A one-dimensional mixture of four Bose gases with contact repulsion

Spinless particles fill an infinite line, with ħ = 1, total density 1 and pair potentials λc δ(x − x′). We bound the ground-state energy per particle, E, at λ = 0.05, 0.2, 1 and 10.

Species | Density | Mass | c with A | c with B | c with C | c with D
A (boson) | 0.1 | 1 | 6 | 1 | 4 | 1
B (boson) | 0.3 | 1.25 | 1 | 3 | 3 | 2
C (boson) | 0.2 | 5 | 4 | 3 | 4 | 3
D (boson) | 0.4 | 1 | 1 | 2 | 3 | 4

Bounds on E and e(γ) are rounded outwards (lower ones down, upper ones up). Gaps come from the printed numbers.

A Lieb–Liniger gas of density n, inverse mass μ and coupling g has the energy density μn³e(γ)/2, with γ = g/(μn). Here e rises from γ at weak coupling to π²/3, and is enclosed from its integral equation, at the unrounded γ. The lowest state of any symmetry is bosonic, so this is a lower bound for any set of species that share μ and g. Split H into such pieces, where the μ's of those that hold a species add to at most its 1/mass, and the g's of those that hold a pair to at most its λc. The pieces' energies add to a lower bound.

λ | Piece | n | μ | g | γ | e(γ) ≥ | Energy
0.05 | ABCD | 1 | 0.085 | 0.05 | 0.588 | 0.4189 | 0.01780
0.05 | BCD | 0.9 | 0.072 | 0.05 | 0.772 | 0.5219 | 0.01370
0.05 | CD | 0.6 | 0.043 | 0.05 | 1.94 | 1.028 | 0.00477
0.05 | A | 0.1 | 0.915 | 0.25 | 2.73 | 1.279 | 0.00059
0.05 | B | 0.3 | 0.643 | 0.05 | 0.259 | 0.2075 | 0.00180
0.05 | D | 0.4 | 0.8 | 0.05 | 0.156 | 0.1316 | 0.00337
So E ≥ 0.0420. Unused coupling: AC 0.15, BC 0.05, CC 0.05.
0.2 | ABCD | 1 | 0.13 | 0.2 | 1.54 | 0.8778 | 0.0571
0.2 | BCD | 0.9 | 0.07 | 0.12 | 1.90 | 1.016 | 0.0259
0.2 | BD | 0.7 | 0.2 | 0.08 | 0.571 | 0.4090 | 0.0140
0.2 | A | 0.1 | 0.87 | 1 | 11.5 | 2.406 | 0.0010
0.2 | B | 0.3 | 0.4 | 0.2 | 1.67 | 0.9283 | 0.0050
0.2 | D | 0.4 | 0.6 | 0.4 | 1.67 | 0.9283 | 0.0178
So E ≥ 0.120. Unused coupling: AC 0.6, BC 0.28, CC 0.48, CD 0.28.
1 | ABCD | 1 | 0.2 | 0.8 | 4.00 | 1.584 | 0.1584
1 | ABD | 0.8 | 0.11 | 0.195 | 2.22 | 1.122 | 0.0316
1 | BD | 0.7 | 0.44 | 1 | 3.25 | 1.414 | 0.1067
1 | A | 0.1 | 0.69 | 5.005 | 72.5 | 3.115 | 0.0011
1 | B | 0.3 | 0.05 | 1.005 | 67.0 | 3.102 | 0.0021
1 | D | 0.4 | 0.25 | 2.005 | 20.1 | 2.725 | 0.0218
So E ≥ 0.321. Unused coupling: AB 0.005, AC 3.2, AD 0.005, BC 2.2, BD 0.005, CC 3.2, CD 2.2.
10 | ABCD | 1 | 0.2 | 4.2 | 21.0 | 2.747 | 0.2747
10 | ABD | 0.8 | 0.46 | 5.8 | 15.8 | 2.600 | 0.3062
10 | BD | 0.7 | 0.14 | 10 | 102 | 3.164 | 0.0760
10 | A | 0.1 | 0.34 | 50 | 1470 | 3.280 | 0.0006
10 | D | 0.4 | 0.2 | 20 | 250 | 3.237 | 0.0207
So E ≥ 0.678. Unused coupling: AC 35.8, BB 10, BC 25.8, CC 35.8, CD 25.8.

From above, a group of species shares one Lieb–Liniger wavefunction, with μ averaged over its particles and g over its pairs. Groups that overlap are independent, and add the mean field λc n n′ for each two of their species. Separate domains divide the line; n is then the density inside one, and its energy is weighted by its share.

λ | Group | Domain (share) | n | μ | g | γ | e(γ) ≤ | Energy
0.05 | A | 1 (0.77) | 10/77 | 1 | 0.3 | 2.31 | 1.1532 | 0.00097
0.05 | BD | 1 (0.77) | 10/11 | 32/35 | 139/980 | 0.171 | 0.14262 | 0.03772
0.05 | C | 2 (0.23) | 20/23 | 0.2 | 0.2 | 1.15 | 0.71053 | 0.01075
Mean field adds 0.00455, so E ≤ 0.0540.
0.2 | A | 1 (0.79) | 10/79 | 1 | 1.2 | 9.48 | 2.273 | 0.0018
0.2 | BD | 1 (0.79) | 70/79 | 32/35 | 139/245 | 0.700 | 0.4830 | 0.1213
0.2 | C | 2 (0.21) | 20/21 | 0.2 | 0.8 | 4.20 | 1.625 | 0.0295
Mean field adds 0.0177, so E ≤ 0.171.
1 | A | 1 (0.83) | 10/83 | 1 | 6 | 49.8 | 3.042 | 0.0022
1 | BD | 1 (0.83) | 70/83 | 32/35 | 139/49 | 3.68 | 1.516 | 0.3451
1 | C | 2 (0.17) | 20/17 | 0.2 | 4 | 17.0 | 2.642 | 0.0731
Mean field adds 0.0843, so E ≤ 0.505.
10 | ABD | 1 (0.86) | 40/43 | 0.925 | 795/32 | 28.9 | 2.880 | 0.9221
10 | C | 2 (0.14) | 10/7 | 0.2 | 40 | 140 | 3.198 | 0.1305
So E ≤ 1.053.

Method | λ = 0.05 | λ = 0.2 | λ = 1 | λ = 10
E ≥, pieces of one species (0.03 s per λ) | 0.0185 | 0.050 | 0.104 | 0.139
E ≥, pieces of up to two species (0.1 s) | 0.0360 | 0.106 | 0.271 | 0.475
E ≥, pieces of up to three species (0.2 s) | 0.0417 | 0.119 | 0.320 | 0.667
E ≥, pieces of up to four species (0.2 s) | 0.0420 | 0.120 | 0.321 | 0.678
E ≤, all independent | 0.0591 | 0.213 | 0.915 | 8.240
E ≤, one group | 0.0573 | 0.190 | 0.578 | 1.150
E ≤, all apart | 0.0754 | 0.234 | 0.631 | 1.091
E ≤, best grouping | 0.0540 | 0.171 | 0.505 | 1.053
best gap/upper bound | 22% | 30% | 36% | 36%